Seven strictly correlated electrons in a dome-shaped dot with a Gaussian core

In the continuous plane, seven electrons have a density ρ that is the sum of a part ∝ exp(−r²), holding 2, and a part ∝ (1 − r²/16)² for r < 4, holding 5. Pairs at distance d repel with w = 1/d. V is the least mean repulsion of any plan, a joint distribution of the 7 positions with density ρ.

Bounds on V are rounded outwards (lower ones down, upper ones up), and percentages come from the printed numbers unless stated otherwise.

A first bound uses only ∫r²ρ = 2·1 + 5·4 = 22. As Σ_{i<j} d² = 7Σ|r_i|² − |Σr_i|², the mean d² of the 21 pairs is at most (1/3)·22 ≈ 7.33, and since w is falling and convex in d², V is at least 21 times w at that d²: V ≥ 7.75.

Upper bounds. The mean number N(r) within r is 1, 2, … at r = 0.624, 0.954, 1.28, 1.65, 2.07, 2.58. Cut ρ into 1400 thin annuli of equal weight, deal them into 200 equally likely configurations, optimize each one's angles and rotate it at random. Placing electrons at N(r) = t, 1 + t, 2 + t, … for 0 < t < 1 gives V ≤ 9.9747, the zigzag t, 2 − t, 2 + t, 4 − t, 4 + t, … gives 9.9060, and annealing the deal gives 9.8921 (2 s).

Lower bounds. Suppose w ≥ g = u(r) + u(r′) + Σ_{l≤L} K_l(r, r′) cos lθ at all radii and mutual angles θ, where each kernel K_l is positive semidefinite. Summed over all pairs and self-pairs, its term is a sum of squared multipole moments, which average at least those of ρ (zero for l > 0). So V ≥ 6∫ρu + ½∬ρρK₀ − ½Σ∫ρK_l(r, r). A semidefinite program finds g in 18 radial splines, and interval arithmetic checks it everywhere, lowering it slightly where needed. Gaps to the best plan are relative to its repulsion:
L | unknowns | V ≥ | gap | time | g at r = r′ = 1.5
0 | 171 | 7.7842 | 21% | 3 s | 0.333
1 | 342 | 9.4364 | 4.6% | 4 s | 0.465 + 0.174 cos θ
2 | 513 | 9.8083 | 0.85% | 4 s | 0.534 + 0.267 cos θ + 0.066 cos 2θ
3 | 684 | 9.8713 | 0.21% | 5 s | 0.569 + 0.318 cos θ + 0.101 cos 2θ + 0.023 cos 3θ
4 | 855 | 9.8719 | 0.20% | 8 s | 0.570 + 0.320 cos θ + 0.103 cos 2θ + 0.023 cos 3θ
Terms of g under 0.0005 in size are left out.

So 9.8719 ≤ V ≤ 9.8921. What follows is uncertified. In the best plan, multipole fluctuations account for 5% of the unrounded gap (l = 0), 36% (l = 1), 3% (l = 2), 3% (l = 3) and 2% (l = 4). The rest is any other l, w − g on the plan's pairs, and discretization.

The bound's derivative approximates the Kantorovich potential v = δV/δρ; a trap −v would balance the repulsion. The last three columns are averages over the best plan, for an electron at r and for the count within r:
r | N(r) | ρ | v − v(3.2) | r² × outward force | distance to nearest neighbour | count's variance
0.26 | 0.19 | 0.89 | 2.74 | 0.04 | 1.2 | 0.16
0.47 | 0.60 | 0.80 | 2.59 | 0.20 | 1.2 | 0.24
0.71 | 1.25 | 0.66 | 2.36 | 0.57 | 1.2 | 0.19
0.92 | 1.89 | 0.54 | 2.11 | 1.07 | 1.2 | 0.26
1.1 | 2.45 | 0.44 | 1.88 | 1.56 | 1.2 | 0.27
1.3 | 3.05 | 0.36 | 1.63 | 2.12 | 1.4 | 0.12
1.6 | 3.88 | 0.26 | 1.27 | 2.92 | 1.5 | 0.13
1.8 | 4.39 | 0.21 | 1.05 | 3.37 | 1.6 | 0.40
2.1 | 5.08 | 0.16 | 0.762 | 3.93 | 1.8 | 0.63
2.4 | 5.68 | 0.12 | 0.510 | 4.38 | 1.9 | 0.22
2.8 | 6.34 | 0.078 | 0.229 | 4.91 | 2.2 | 0.31
3.2 | 6.77 | 0.039 | 0 | 5.33 | 2.4 | 0.18

How closely the rounded series for g follow w at r = r′ = 1.5:
θ | w | L = 1 | L = 2 | L = 4
15° | 2.554 | 0.633 | 0.849 | 0.985
30° | 1.288 | 0.616 | 0.798 | 0.899
45° | 0.871 | 0.588 | 0.723 | 0.780
60° | 0.667 | 0.552 | 0.635 | 0.656
75° | 0.548 | 0.510 | 0.546 | 0.547
90° | 0.471 | 0.465 | 0.468 | 0.467
105° | 0.420 | 0.420 | 0.408 | 0.414
120° | 0.385 | 0.378 | 0.368 | 0.382
150° | 0.345 | 0.314 | 0.336 | 0.344
180° | 0.333 | 0.291 | 0.333 | 0.330

Each program's dual is a relaxed pair distribution. In any plan 7 + 2⟨Σ_{i<j} cos lθ⟩ is a mean square, but these distributions need to keep it nonnegative only for l ≤ L:
l | L = 1 | L = 2 | L = 4 | plan
1 | 0.5 | 0.1 | 0.04 | 0.04
2 | −29 | 2.3 | 1.9 | 2.3
3 | 24 | −15 | 1.7 | 0.6
4 | 30 | 28 | 1.2 | 5
5 | −13 | 1.4 | 25 | 18
6 | −3 | 18 | −1.9 | 6

Some of the plan's configurations, as radii and angles from the outermost, with their repulsion before rounding:
3.6 at 0°, 1.7 at 115°, 1.6 at 255°, 1.6 at 185°, 1.1 at 47°, 1.1 at 324°, 0.19 at 177°: repulsion 9.97
3.2 at 0°, 2.0 at 138°, 1.8 at 210°, 1.4 at 279°, 1.3 at 73°, 0.83 at 353°, 0.33 at 176°: repulsion 9.97
3.0 at 0°, 2.1 at 150°, 2.0 at 224°, 1.4 at 84°, 1.2 at 288°, 0.76 at 10°, 0.43 at 181°: repulsion 9.90
2.7 at 0°, 2.4 at 166°, 2.1 at 241°, 1.5 at 98°, 0.97 at 300°, 0.74 at 32°, 0.51 at 182°: repulsion 9.87
2.6 at 0°, 2.5 at 154°, 2.3 at 233°, 1.4 at 89°, 1.1 at 290°, 0.63 at 19°, 0.59 at 182°: repulsion 9.80